Sum-rule bounds on the polarizability of H₂NC⁺

H₂NC⁺ is planar (yz), with N–C in that order along the twofold axis z. It has N–H = 1.05 Å, N–C = 1.24 Å and ∠HNC = 121°. Ĥ is the Coulomb Hamiltonian of 8 electrons (6 more are frozen) in 8 orbitals: 4a₁² 1b₂² 1b₁² 5a₁² of Hartree–Fock (RHF) in aug-cc-pVDZ, and the 4 virtual combinations spanning their coupled response to an electric field along z. Its rounded integrals define a finite-basis problem, not the continuum one. Energies are in Eh, with totals counted from E(RHF) = −93.108 Eh. The Fock levels are 4a₁ −1.165 (59% on N), 1b₂ −1.046 (62% on N), 1b₁ −0.845 (72% on N), 5a₁ −0.816 (92% on C), v₁ −0.150 (74% on C), v₂ −0.128 (50% on H), v₃ 0.067 and v₄ 0.260. Percentages are uncertified weights of orbitals on sets of like atoms and, below, of vectors in excitations i → a of the RHF determinant (only the largest are listed).

ψ is the lowest of 492 ¹A₁ states (in C₂v). An excited state n, at ω above it, has strength s = |⟨n|Z|ψ⟩|², where Z sums the electrons' coordinates. Bound α_zz = 2Σs/ω in atomic units, from the sums m_k = Σsωᵏ, which are expectation values in ψ, and a sharp floor under ω. Bounds are rounded outwards. Widths are taken from the printed bounds; other table entries, intermediate steps and diagnostics use unrounded values.

Z takes ψ into 491 excited ¹A₁ states, as 33% 1b₁ → v₁, 22% 1b₂ → v₂ and 17% 5a₁ → v₃. The lowest (86% 1b₁ → v₁) has ω ≥ Δ = 0.427. Both ψ and Δ come from an untimed diagonalization, and are then verified. The sums are m₀ = 5.27934, m₁ = 3.22285, m₂ = 2.09671 and m₃ = 1.47903. Putting every ω at Δ gives Unsöld's α_zz ≤ 2m₀/Δ = 10.559/0.427 ≈ 24.8. The mean is a₁ = m₁/m₀ = 0.61047, so by convexity α_zz ≥ 10.559/0.61047 ≈ 17.2. With the variance b₁² = m₂/m₀ − a₁² ≈ 0.02449, the worst case is a 2×2 matrix with elements a₁, b₁ and a* that has one level at Δ. That needs a* = 0.427 + 0.02449/(0.61047 − 0.427) ≈ 0.5605, so α_zz ≤ 10.559/(0.61047 − 0.02449/0.5605) ≈ 18.7. From m₃ the true element is a₂ ≈ 0.9294, and 10.559/(0.61047 − 0.02449/0.9294) ≈ 18.07 is a lower bound again. In general the sums through m_2k fix k Lanczos steps, and α_zz = 2m₀/(a₁ − b₁²/(a₂ − b₂²/…)). As the derivatives of 1/ω alternate in sign, this is too low when cut off after a_k (Gauss), and too high when closed by the a* that puts a pole at Δ (Radau):
k | a_k | b_k | a* | α_zz ≥ | ≤ | width/middle
1 | 0.6105 | 0.1565 | 0.5605 | 17.2 | 18.7 | 8.4%
2 | 0.9294 | 0.4935 | 1.087 | 18.07 | 18.34 | 1.5%
3 | 1.841 | 0.8374 | 1.358 | 18.212 | 18.280 | 0.37%
4 | 2.223 | 1.039 | 1.676 | 18.247 | 18.267 | 0.11%
5 | 2.415 | 1.186 | 2.331 | 18.2585 | 18.2645 | 0.033%
6 | 3.291 | 1.331 | 2.272 | 18.2621 | 18.2639 | 0.0099%

The 6 steps take 2 ms. At k = 2, Gauss puts the rounded strengths 4.524 at 0.547 and 0.756 at 0.993, and Radau 1.680 at 0.427, 3.532 at 0.680 and 0.067 at 1.520. The uncertified spectrum's main lines are 1.15 at 0.427 (86% 1b₁ → v₁), 0.870 at 0.543 (77% 5a₁ → v₃) and 2.26 at 0.618 (84% 1b₂ → v₂). Radau's pole at Δ gives 43% of its bound, and the real level 29% of α_zz. The upper side has 29% of the unrounded slack. The oscillator strengths sum to 2m₁ = 6.45, against 8 active electrons.

For comparison, coupled Hartree–Fock with all electrons and all of aug-cc-pVDZ gives α_zz = 17.7 (uncertified). At a frequency ν < 0.427, 2/ω becomes 1/(ω − ν) + 1/(ω + ν). At k = 6, the ν² coefficient of α_zz lies in [62.79, 62.95], and α_zz(ν) in:
ν | k = 1 | k = 2 | k = 6
0.13 | [18.1, 20.0] | [19.09, 19.54] | [19.4007, 19.4062]
0.26 | [21.1, 26.0] | [23.0, 24.8] | [24.157, 24.221]
0.38 | [28.2, 61.2] | [33.8, 53.1] | [43.9, 47.2]